Three gravitating masses, 1, 3 and 3

In the 3D continuum (ħ = 1), three particles with masses 1, 3 and 3 have
H = p₁²/2 + p₂²/6 + p₃²/6 − 3/r₁₂ − 3/r₁₃ − 9/r₂₃.
E is the bottom of the spectrum at zero total momentum, with no exchange symmetry imposed.

Final and intermediate bounds are rounded outwards (lower ones down, upper ones up), with their coefficients rounded in the safe direction and the minima after the result to the nearest. Gaps come from the printed bounds.

1. Pairs. If the momentum k is conjugate to a separation r, then ak² − g/r is a hydrogen atom, so at least −g²/(4a). A sum of such terms is at least the sum of their minima. If each particle splits its kinetic energy equally among its pairs, they get a = 1/3, 1/3, 1/6, and E ≥ −(2·9/(1/3) + 81/(1/6))/4 = −135.

2. Pairs at zero total momentum. Each of these momenta is conjugate to its pair's separation, and is squared using p₁ + p₂ + p₃ = 0:
k₁₂ = 0.94p₁ − 0.06p₂, k₁₂² = 0.94p₁² + 0.06p₂² − 0.0564p₃²
k₁₃ = 0.94p₁ − 0.06p₃, k₁₃² = 0.94p₁² − 0.0564p₂² + 0.06p₃²
k₂₃ = p₂/2 − p₃/2, k₂₃² = −p₁²/4 + p₂²/2 + p₃²/2
The kinetic energy is at least 0.309k₁₂² + 0.309k₁₃² + 0.331k₂₃², term by term:
p₁²: 0.94·0.309 + 0.94·0.309 − (1/4)·0.331 ≤ 1/2
p₂²: 0.06·0.309 − 0.0564·0.309 + (1/2)·0.331 ≤ 1/6
p₃²: −0.0564·0.309 + 0.06·0.309 + (1/2)·0.331 ≤ 1/6
So E ≥ −(2·9/0.309 + 81/0.331)/4 ≥ −75.75.

3. Local energy. The positive ψ = exp(−9r₁₂/4 − 9r₁₃/4 − 27r₂₃/2) cancels every 1/r, and by Barta's inequality E is at least the least value of
Hψ/ψ = −27/8 − 27/8 − 243/4 − (81/16)·cos θ₁ − (81/8)·cos θ₂ − (81/8)·cos θ₃,
where θᵢ is the triangle's angle at i. With unit vectors eᵢ along the opposite sides, taken round the triangle, Σ wᵢ cos θᵢ = w₁w₂w₃(Σ 1/wᵢ² − |Σ eᵢ/wᵢ|²)/2. Here that vector's length is at least 16/81 − 8/81 − 8/81 ≥ 0, so the cosine terms are largest on a line with particle 1 in the middle, where they give 81/8 + 81/8 − 81/16 = 243/16. So E ≥ −82.69.

4. A trial state. Any state's mean energy bounds E from above. Put r₁₂ = x + y, r₁₃ = x + z, r₂₃ = y + z, with volume r₁₂r₁₃r₂₃ dx dy dz. For the weight exp(−αx − βy − γz), let Π = αβγ. In units of 1/Π³, the overlap (the integral of 1) is 2(α + β + γ)(αβ + αγ + βγ) − 4Π, and the integral of 1/r₁₂ is 2α²β² + (α + β + γ)Π. By parts, ψ = e^(−F) has ⟨p²⟩ = ⟨∇²F⟩/2. Take ψ = exp(−r₁₂ − r₁₃ − 11r₂₃/2).
ψ² has (α, β, γ) = (4, 13, 13), Π = 676 and overlap 2·30·273 − 4·676 = 13676. 1/r₁₂ gives 2·52² + 20280 = 25688, 1/r₁₃ gives 2·52² + 20280 = 25688 and 1/r₂₃ gives 2·169² + 20280 = 77402.
Then p₁² gives 25688 + 25688 = 51376, p₂² gives 25688 + (11/2)·77402 = 451399 and p₃² gives 25688 + (11/2)·77402 = 451399. The kinetic energy is (1/2)·51376 + (1/6)·451399 + (1/6)·451399 = 528463/3 and the net attraction is 3·25688 + 3·25688 + 9·77402 = 850746.
Multiplying the exponents by λ gives ⟨H⟩ ≤ 12.881λ² − 62.207λ. At λ ≈ 2.415, E ≤ −62.207²/(4·12.881) ≤ −75.10.

Result: −75.75 ≤ E ≤ −75.10. Relative to the trial state's total binding, 75.10, the gaps are 79.8% (equal shares), 0.87% (tuned shares) and 10.1% (local energy). A large basis gives −75.12 (uncertified), 0.63 above the lower bound and 0.02 below the upper.

In the trial state at λ = 2.415, ⟨p₁²⟩ ≈ 21.910, ⟨p₂²⟩ ≈ 192.50 and ⟨p₃²⟩ ≈ 192.50. The pair terms of step 2 then average:
12: 0.309·21.288 − 3·4.5362 ≈ −7.03, against the minimum −7.28
13: 0.309·21.288 − 3·4.5362 ≈ −7.03, against the minimum −7.28
23: 0.331·187.02 − 9·13.668 ≈ −61.11, against the minimum −61.18

Second case. Three particles with masses 1, 3 and 3 have
H = p₁²/2 + p₂²/6 + p₃²/6 − 1/r₁₂ − 1/r₁₃ − 1/r₂₃.

1. Pairs. If each particle splits its kinetic energy equally among its pairs, they get a = 1/3, 1/3, 1/6, and E ≥ −(2/(1/3) + 1/(1/6))/4 = −3.

2. Pairs at zero total momentum.
k₁₂ = 3p₁/4 − p₂/4, k₁₂² = 3p₁²/4 + p₂²/4 − 3p₃²/16
k₁₃ = 3p₁/4 − p₃/4, k₁₃² = 3p₁²/4 − 3p₂²/16 + p₃²/4
k₂₃ = p₂/2 − p₃/2, k₂₃² = −p₁²/4 + p₂²/2 + p₃²/2
The kinetic energy is at least 8k₁₂²/21 + 8k₁₃²/21 + 2k₂₃²/7, term by term:
p₁²: (3/4)(8/21) + (3/4)(8/21) − (1/4)(2/7) = 1/2
p₂²: (1/4)(8/21) − (3/16)(8/21) + (1/2)(2/7) = 1/6
p₃²: −(3/16)(8/21) + (1/4)(8/21) + (1/2)(2/7) = 1/6
So E ≥ −(2/(8/21) + 1/(2/7))/4 = −35/16 ≥ −2.188.

3. Local energy. The positive ψ = exp(−3r₁₂/4 − 3r₁₃/4 − 3r₂₃/2) cancels every 1/r, and by Barta's inequality E is at least the least value of
Hψ/ψ = −3/8 − 3/8 − 3/4 − (9/16)·cos θ₁ − (3/8)·cos θ₂ − (3/8)·cos θ₃,
where θᵢ is the triangle's angle at i. Dropping the square leaves ((9/16)·(3/8)/(3/8) + (9/16)·(3/8)/(3/8) + (3/8)·(3/8)/(9/16))/2 = 11/16. So E ≥ −2.188.

4. A trial state. Take ψ = exp(−r₁₂/2 − r₁₃/2 − r₂₃).
ψ² has (α, β, γ) = (2, 3, 3), Π = 18 and overlap 2·8·21 − 4·18 = 264. 1/r₁₂ gives 2·6² + 144 = 216, 1/r₁₃ gives 2·6² + 144 = 216 and 1/r₂₃ gives 2·9² + 144 = 306.
Then p₁² gives (1/2)·216 + (1/2)·216 = 216, p₂² gives (1/2)·216 + 306 = 414 and p₃² gives (1/2)·216 + 306 = 414. The kinetic energy is (1/2)·216 + (1/6)·414 + (1/6)·414 = 246 and the net attraction is 216 + 216 + 306 = 738.
Multiplying the exponents by λ gives ⟨H⟩ ≤ 0.93182λ² − 2.7954λ. At λ ≈ 1.500, E ≤ −2.7954²/(4·0.93182) ≤ −2.096.

Result: −2.188 ≤ E ≤ −2.096. Relative to the trial state's total binding, 2.096, the gaps are 43.1% (equal shares), 4.4% (tuned shares) and 4.4% (local energy). A large basis gives −2.098 (uncertified).

In the trial state at λ = 1.500, ⟨p₁²⟩ ≈ 1.8409, ⟨p₂²⟩ ≈ 3.5284 and ⟨p₃²⟩ ≈ 3.5284. The pair terms of step 2 then average:
12: (8/21)·1.6012 − 1.2273 ≈ −0.617, against the minimum −0.656
13: (8/21)·1.6012 − 1.2273 ≈ −0.617, against the minimum −0.656
23: (2/7)·3.0682 − 1.7386 ≈ −0.862, against the minimum −0.875